A two-dimensional donor in a disc with a magnetic field and a flux line: local-energy bounds

In effective atomic units, H = ½(−i∇ + A)² − 1/r acts in the 2D continuum region r < 5, with ψ = 0 at r = 5. The vector potential A_φ = 0.125r + 0.25/r describes a uniform field B = 0.25 and a line of 0.25 flux quanta at the centre. States go as e^(imφ). The wave function is regular at r = 0. Bound E, the lowest level with m = −1, from both sides. Levels are counted within that sector.

Bounds, including intermediate ones, are rounded outwards (lower ones down, upper ones up). Gaps and shortfalls come from the printed numbers.

Here ½(m/r + A_φ)² = (9/32)/r² − 0.09375 + 0.0078125r², so the kinetic energy has angular momentum 3/4. The terms −0.09375 + 0.0078125r² are at least −0.0939. Removing the wall at r = 5 lowers every level, to the Coulomb level n = 3/4 + 1/2 = 5/4, so E ≥ −1²/(2·1.25²) − 0.0939 = −0.4139. The tangent 1/r ≤ (9/32)/r² + 8/9 turns the empty cavity's Bessel order 3/4 into 0. That function's first positive zero exceeds 2.404, so E ≥ 2.404²/50 − 8/9 − 0.0939 ≥ −0.8673.

Put r = 5x and write the radial function as r^(3/4) f(x). On 0 < x < 1,
  Hf = [−64x f″ − 160f′ − (640 + 300x − 625x³)f]/(3200x).
The boundary condition is f(1) = 0. If f > 0 inside, E lies between the extremes of the local energy e = Hf/f (Barta). For e to stay finite, f needs f′(0) = −4f(0) (the cusp) and f″(1) = −(5/2)f′(1).

For f = a₀ + a₁x + a₂x² + a₃x³ that means 4a₀ + a₁ = 0, a₀ + a₁ + a₂ + a₃ = 0 and 5a₁ + 14a₂ + 27a₃ = 0, so f = 13 − 52x + 61x² − 22x³ = (1 − x)(13 − 39x + 22x²). It has a zero between 0 and 1/2, since f(1/2) = −1/2, and gives no bound.

Degree 5 allows:
  f = (1 − x)(56 − 168x + 222x² − 143x³ + 37x⁴) = 56 − 224x + 390x² − 365x³ + 180x⁴ − 37x⁵,
  f′ = −224 + 780x − 1095x² + 720x³ − 185x⁴,
  f″ = 780 − 2190x + 2160x² − 740x³,
  3200x·Hf = −48160x + 132960x² − 101840x³ − 68740x⁴ + 213430x⁵ − 217025x⁶ + 112500x⁷ − 23125x⁸,
  e = (−9632 + 16960x − 3408x² − 17156x³ + 25530x⁴ − 17875x⁵ + 4625x⁶)/(35840 − 107520x + 142080x² − 91520x³ + 23680x⁴).
Expand both polynomials in x^j(1 − x)^(6 − j):
j | numerator | denominator | ratio
0 | −9632 | 35840 | −0.269
1 | −40832 | 107520 | −0.380
2 | −63088 | 142080 | −0.444
3 | −53828 | 118400 | −0.455
4 | −21266 | 64000 | −0.332
5 | −4907 | 18560 | −0.264
6 | −956 | 2560 | −0.373
The denominators are positive, so f has no other zero and e is a weighted mean of the ratios. Rows 3 and 5 prove −0.455 ≤ E ≤ −0.264. Subdivision sharpens that to −0.398 ≤ E ≤ −0.268, with e least near x = 0.51.

Degree 9 does better:
  f = (1 − x)(156 − 468x + 724x² − 777x³ + 669x⁴ − 467x⁵ + 242x⁶ − 79x⁷ + 12x⁸) = 156 − 624x + 1192x² − 1501x³ + 1446x⁴ − 1136x⁵ + 709x⁶ − 321x⁷ + 91x⁸ − 12x⁹,
  f′ = −624 + 2384x − 4503x² + 5784x³ − 5680x⁴ + 4254x⁵ − 2247x⁶ + 728x⁷ − 108x⁸,
  f″ = 2384 − 9006x + 17352x² − 22720x³ + 21270x⁴ − 13482x⁵ + 5096x⁶ − 864x⁷,
  3200x·Hf = −181456x + 721184x² − 1335428x³ + 1497740x⁴ − 1003680x⁵ + 171283x⁶ + 453866x⁷ − 599364x⁸ + 423505x⁹ − 197025x¹⁰ + 56875x¹¹ − 7500x¹²,
  e = (−181456 + 539728x − 795700x² + 702040x³ − 301640x⁴ − 130357x⁵ + 323509x⁶ − 275855x⁷ + 147650x⁸ − 49375x⁹ + 7500x¹⁰)/(499200 − 1497600x + 2316800x² − 2486400x³ + 2140800x⁴ − 1494400x⁵ + 774400x⁶ − 252800x⁷ + 38400x⁸).
Expand both polynomials in x^j(1 − x)^(10 − j):
j | numerator | denominator | ratio
0 | −181456 | 499200 | −0.36349
1 | −1274832 | 3494400 | −0.36482
2 | −4103668 | 11302400 | −0.36308
3 | −8008072 | 22038400 | −0.36337
4 | −10435568 | 28640000 | −0.36437
5 | −9477741 | 25977600 | −0.36484
6 | −6080508 | 16700800 | −0.36408
7 | −2743557 | 7539200 | −0.36391
8 | −839103 | 2300800 | −0.36470
9 | −157557 | 432000 | −0.36472
10 | −13956 | 38400 | −0.36344
Rows 5 and 2, rounded outwards, prove −0.36485 ≤ E ≤ −0.36307. Subdivision sharpens that to −0.36435 ≤ E ≤ −0.36343, with e least near x = 0.82.

The next level in the sector is Δ ≈ 0.630 higher. Polynomials fitted to flatten e about a numerical solution's energy, checked exactly, give:
degree | lower | upper | gap/Δ | seconds
5 | −0.41 | −0.28 | 0.21 | 0.007
7 | −0.3662 | −0.3615 | 0.0075 | 0.01
9 | −0.36403 | −0.36389 | 2.2e-4 | 0.01
11 | −0.3639630 | −0.3639604 | 4.1e-6 | 0.02
14 | −0.3639617024 | −0.3639616969 | 8.7e-9 | 0.03

At E ≈ −0.3640 the eigenfunction's series begins 1 − 4x + 7.64x² − 9.67x³ + 9.53x⁴ − 8.15x⁵, and f/156 begins 1 − 4x + 7.64x² − 9.62x³ + 9.27x⁴ − 7.28x⁵. The printed f of degree 9 has ⟨r⟩ ≈ 1.810, against 1.810 for the eigenfunction (both uncertified). Its bounds are 0.0015 Δ apart, while its mean energy is only 5.4e-8 Δ above E (from unrounded values). The comparison bounds fall short of the best upper bound by 0.079 Δ (free atom) and 0.80 Δ (inverse-square tangent).

Local-energy bounds on the lowest level at five values of m:
m | lower | upper
1 | 0.12878 | 0.12879
0 | −0.84811 | −0.84810
−1 | −0.36397 | −0.36396
−2 | −0.06494 | −0.06493
−3 | 0.14897 | 0.14898
So E lies above the lowest level of m = 0, and below every level of m = 1, −2 and −3.